Closed walks for free fermions on an infinite decorated chain of three sites per cell

Each site has one fermion mode, and the number of particles is free. H is the sum of h over all shifts of the site numbers by multiples of 3. Enclose the ground-state energy per cell, e₀, for
  (a) h = (−2c₁†c₂ − c₂†c₃ − c₂†c₄ − c₂†c₆ − 2c₃†c₄ + h.c.) + c₂†c₂ + c₃†c₃
  (b) h = (−c₁†c₂ − c₂†c₃ − c₂†c₄ − c₂†c₆ − c₃†c₄ + h.c.) − c₁†c₁ + c₂†c₂ − c₃†c₃
  (c) h = (−3c₁†c₂ − 3c₂†c₃ − 2c₂†c₄ − c₂†c₆ − 3c₃†c₄ + h.c.) + 2c₂†c₂ + c₃†c₃

Bounds, including intermediate ones, are rounded outwards (lower ones down, upper ones up). Percentages come from the rounded numbers as printed.

(a) Let T be the one-particle matrix, with traces per cell. Filling its negative levels gives e₀ = (tr T − S)/2, with S = tr |T|. S is bounded through the traces of powers of T, which are sums over closed walks. Here tr T = 2. Applied to each site's unit vector, T, T² and T³ give the nonzero amplitudes (with × marking repeats)
  site 1: {−2 ×2, −1}, {−2, −1, 1, 2 ×4, 3, 9}, {−27, −22, −14, −6 ×2, −4 ×4, 1, 4, 5}
  site 2: {−2, −1 ×3, 1}, {−2 ×2, 1, 2, 3 ×2, 4, 8}, {−27, −17, −14, −13, −6, −4 ×2, −3, 1 ×3, 5, 13}
  site 3: {−2, −1 ×2, 1}, {−2, −1, 1 ×2, 2, 3, 4, 7}, {−22, −17, −13, −6, −4 ×2, −3 ×3, 4, 5, 11}
Their squared norms add up to tr T² = 9 + 8 + 7 = 24, tr T⁴ = 112 + 111 + 85 = 308 and tr T⁶ = 1587 + 1657 + 1199 = 4443. By Hölder's inequality, √((tr T²)³/tr T⁴) ≤ S ≤ √(n tr T²) for n sites. That is √(24³/308) ≤ S ≤ √(3·24), or 6.6994 ≤ S ≤ 8.4853.

By the rows' sums of absolute values, every level has a size x between 0 and 6. Sum over the levels a polynomial that is nonnegative there, and whose only odd power is x:
  (2x − 5)²(6 − x)(x + 11) = −4x⁴ + 339x² − 1445x + 1650, so S ≤ (−4·308 + 339·24 + 1650·3)/1445 ≤ 8.2035
  (x² − 5x + 5)²(x² + 10x + 30) = x⁶ − 35x⁴ + 575x² − 1250x + 750, so S ≤ (4443 − 35·308 + 575·24 + 750·3)/1250 = 7.7704
Finally, e₀ = (2 − S)/2.

Hence −2.8852 ≤ e₀ ≤ −2.3497, a gap of 16% of the upper bound's depth below the spectrum's mean (at 1). A grid of wavevectors gives −2.748 (uncertified).

(b) Here tr T = −1. Applied to each site's unit vector, T, T² and T³ give the nonzero amplitudes
  site 1 (and 3, in another order): {−1 ×4}, {1 ×5, 2, 3, 4}, {−9 ×2, −8 ×2, −4, −3 ×3, −2 ×2, −1 ×3}
  site 2: {−1 ×4, 1}, {1 ×4, 2 ×2, 5}, {−9 ×2, −8 ×2, −3 ×2, −2 ×2, −1 ×2, 3}
So tr T² = 2·4 + 5 = 13, tr T⁴ = 2·34 + 37 = 105 and tr T⁶ = 2·344 + 327 = 1015. By Hölder's inequality, √(13³/105) ≤ S ≤ √(3·13), or 4.5742 ≤ S ≤ 6.2450.

Now x ≤ 5:
  (x − 2)²(5 − x)(x + 9) = −x⁴ + 57x² − 196x + 180, so S ≤ (−105 + 57·13 + 180·3)/196 = 6
  (x² − 4x + 3)²(x² + 8x + 19) = x⁶ − 23x⁴ + 235x² − 384x + 171, so S ≤ (1015 − 23·105 + 235·13 + 171·3)/384 = 271/48 ≤ 5.6459
  x(2x − 5)²(5 − x)(8x² + 80x + 225) = −32x⁶ + 1300x⁴ − 18125x² + 28125x, so S ≥ (32·1015 − 1300·105 + 18125·13)/28125 ≥ 4.6792
Finally, e₀ = (−1 − S)/2.

Hence −3.3230 ≤ e₀ ≤ −2.8396, a gap of 21% of the upper bound's depth below the spectrum's mean (at −1/2). A grid of wavevectors gives −3.118.

(c) Here tr T = 3. Applied to each site's unit vector, T, T² and T³ give the nonzero amplitudes
  site 1: {−3 ×2, −2}, {−6, 3 ×3, 5, 6 ×2, 11, 22}, {−126, −81, −72, −27 ×2, −21 ×2, −9 ×3, −1, 6, 9}
  site 2: {−3 ×2, −2, −1, 2}, {−6, −3 ×2, 3, 5, 9 ×3, 27}, {−126, −108, −72, −66, −27, −9 ×4, 6 ×2, 74}
  site 3: {−3 ×2, −1, 1}, {−3 ×2, 3 ×4, 9, 11, 20}, {−108, −81, −66, −27, −21 ×2, −9 ×3, 6, 9, 23}
So tr T² = 22 + 27 + 20 = 69, tr T⁴ = 765 + 1060 + 656 = 2481 and tr T⁶ = 30322 + 43681 + 25081 = 99084. By Hölder's inequality, √(69³/2481) ≤ S ≤ √(3·69), or 11.5069 ≤ S ≤ 14.3875.

Now x ≤ 11:
  (2x − 9)²(11 − x)(x + 20) = −4x⁴ + 1123x² − 8649x + 17820, so S ≤ (−4·2481 + 1123·69 + 17820·3)/8649 ≤ 13.9928
  (x² − 9x + 17)²(x² + 18x + 98) = x⁶ − 111x⁴ + 6051x² − 24786x + 28322, so S ≤ (99084 − 111·2481 + 6051·69 + 28322·3)/24786 ≤ 13.1598
Finally, e₀ = (3 − S)/2.

Hence −5.0799 ≤ e₀ ≤ −4.2534, a gap of 14% of the upper bound's depth below the spectrum's mean (at 3/2). A grid of wavevectors gives −4.905.